When does the finite-range well r²(1 − r²) first bind in the s wave? Pointwise and averaged bounds

Take H = −∇² − g v(r) (ħ = 1, mass ½) in the continuum in three dimensions, with v(r) = r²(1 − r²) for r < 1 and v = 0 beyond. Bound states with ℓ = 0 appear at g = g₁, g₂, …. Write the radial function at zero energy as f, and bound g₁ by iterating from f₀ = 1 − r²/3. Compare the start 1 − r⁴/5, and the case of ℓ = 1.

Bounds are rounded outwards (lower ones down, upper ones up), and Temple's parameter ρ is rounded down. Errors and gaps come from the printed numbers.

Let h = Gf be the bounded solution of −h″ − 2h′/r = v f on r ≤ 1 with h′(1) = −h(1), which joins on to the radial function 1/r outside. G has a positive kernel and eigenvalues 1/gⱼ, so g₁ lies between the extremes of f/Gf for any positive f (Collatz–Wielandt). Put fₙ₊₁ = Gfₙ.

v f₀ = r² − 4r⁴/3 + r⁶/3
f₁ = 5/72 − r⁴/20 + 2r⁶/63 − r⁸/216
f₀/f₁ has an interior minimum just above 13.67 at r ≈ 0.60, and has its maximum 1/(5/72) = 72/5 = 14.4 at r = 0.
v f₁ = 5r²/72 − 5r⁴/72 − r⁶/20 + 103r⁸/1260 − 55r¹⁰/1512 + r¹²/216
f₂ = 2273/453600 − r⁴/288 + 5r⁶/3024 + r⁸/1440 − 103r¹⁰/138600 + 55r¹²/235872 − r¹⁴/45360
f₁/f₂ has an interior minimum just above 13.852 at r ≈ 0.50, and has its maximum (44/945)/(272/81081) = 4719/340 ≈ 13.879 at r = 1.

G is symmetric, so aᵢ₊ⱼ = ∫₀¹ r² v fᵢ fⱼ dr depends only on i + j, and each aₖ/aₖ₊₁ is a Rayleigh quotient above g₁.
a₀ = 1/5 − 5/21 + 7/81 − 1/99 = 1192/31185 ≈ 0.03822350
a₁ = 1/72 − 5/378 − 29/9720 + 31/3465 − 37/7560 + 19/17010 − 1/11016 = 4384/1590435 ≈ 0.002756479, a₀/a₁ = 7599/548 ≈ 13.86679
a₂ ≈ 0.0001988177, a₁/a₂ ≈ 13.86435
a₃ ≈ 0.00001434031, a₂/a₃ ≈ 13.86425
a₄ ≈ 1.034338×10⁻⁶, a₃/a₄ ≈ 13.86424

Temple's inequality needs a number ρ ≤ g₂. Here Tr G = ∫₀¹ r v dr = 1/12 ≈ 0.083333, so g₁ ≤ a₁/a₂ ≤ 13.87 gives g₂ ≥ 1/(1/12 − 1/13.87) ≥ 89. With ρ = 89, g₁ ≥ (ρaₖ₊₁ − aₖ)/(ρaₖ₊₂ − aₖ₊₁) if the numerator is positive, and k = 0 gives about 0.2071031/0.01493829. The row for fₙ gives the extremes of fₙ₋₁/fₙ, and then Temple's lower and Rayleigh's upper bound from the unrounded moments up to a₂ₙ, each pair with its relative gap.

iterate | least ratio | greatest | gap/g₁ | Temple | Rayleigh | gap/g₁
f₁ | 13.67 | 14.40 | 5.3% | 13.86390 | 13.86436 | 0.0033%
f₂ | 13.852 | 13.880 | 0.20% | 13.86424341 | 13.86424450 | 7.9×10⁻⁶%

A validated node count gives 13.86424406 < g₁ < 13.86424407, and g₂ ≈ 181.1. Measured from the middle of that interval, the last step divided the least ratio's error by 16 and Rayleigh's by 270.

Starting instead from f₀ = 1 − r⁴/5:
v f₀ = r² − r⁴ − r⁶/5 + r⁸/5
f₁ = 47/600 − r⁴/20 + r⁶/42 + r⁸/360 − r¹⁰/550
f₀/f₁ has its minimum 1/(47/600) = 600/47 ≈ 12.766 at r = 0, and has its maximum (4/5)/(184/3465) = 693/46 ≈ 15.065 at r = 1. Indeed f₀ − (600/47)f₁ = r⁴(23793 − 16500r² − 1925r⁴ + 1260r⁶)/54285 ≥ 0.
v f₁ = 47r²/600 − 47r⁴/600 − r⁶/20 + 31r⁸/420 − 53r¹⁰/2520 − 91r¹²/19800 + r¹⁴/550
f₂ = 4733/831600 − 47r⁴/12000 + 47r⁶/25200 + r⁸/1440 − 31r¹⁰/46200 + 53r¹²/393120 + 13r¹⁴/594000 − r¹⁶/149600
f₁/f₂ has its minimum (47/600)/(4733/831600) = 65142/4733 ≈ 13.763 at r = 0, and has its maximum (184/3465)/(219008/57432375) = 381225/27376 ≈ 13.926 at r = 1.
a₀ = 1/5 − 1/7 − 2/45 + 2/55 + 1/325 − 1/375 = 55712/1126125 ≈ 0.04947231
a₁ ≈ 0.003560420, a₀/a₁ = 1687029/121412 ≈ 13.89508
a₂ ≈ 0.0002567647, a₁/a₂ ≈ 13.86647
So a₁/a₂ gives g₁ ≤ 13.8665, an error of 0.016% instead of 0.00084%, and f₁/f₂ lies between 13.76 and 13.926, a gap of 1.2% instead of 0.20%.

For ℓ = 1, the radial function is r f, −h″ − 4h′/r = v f with h′(1) = −3h(1), and aᵢ₊ⱼ = ∫₀¹ r⁴ v fᵢ fⱼ dr. From f₀ = 1 − 3r²/5:
v f₀ = r² − 8r⁴/5 + 3r⁶/5
f₁ = 7/360 − r⁴/28 + 4r⁶/135 − 3r⁸/440
f₀/f₁ has an interior minimum just above 48.1 at r ≈ 0.49, and has its maximum (2/5)/(68/10395) = 2079/34 ≈ 61.147 at r = 1.
v f₁ = 7r²/360 − 7r⁴/360 − r⁶/28 + 247r⁸/3780 − 433r¹⁰/11880 + 3r¹²/440
f₂ = 5689/14968800 − r⁴/1440 + 7r⁶/19440 + r⁸/2464 − 19r¹⁰/37800 + 433r¹²/2138400 − 3r¹⁴/104720
f₁/f₂ has an interior minimum just above 51.1 at r ≈ 0.11, and has its maximum (68/10395)/(976/7952175) = 13005/244 ≈ 53.299 at r = 1.
a₀ = 1/7 − 11/45 + 39/275 − 9/325 = 2824/225225 ≈ 0.01253857
a₁ = 1/360 − 7/2025 − 101/46200 + 82/12285 − 31457/6237000 + 71/42075 − 9/41800 = 111392/467663625 ≈ 0.0002381883, a₀/a₁ = 5130855/97468 ≈ 52.64143
a₂ ≈ 4.54592967×10⁻⁶, a₁/a₂ ≈ 52.39595
a₃ ≈ 8.68272470×10⁻⁸, a₂/a₃ ≈ 52.35603
a₄ ≈ 1.65862904×10⁻⁹, a₃/a₄ ≈ 52.34880
Tr G = 1/36 ≈ 0.027778 and g₁ ≤ a₁/a₂ ≤ 52.4 allow ρ = 115. Temple's quotient at f₂ is about (5.43920×10⁻⁶)/(1.03915×10⁻⁷), so the moments give 52.3427 ≤ g₁ ≤ 52.3489, while f₁/f₂ lies between 51.1 and 53.30. These gaps are 0.012% and 4.2% of the node count's g₁ ≈ 52.347.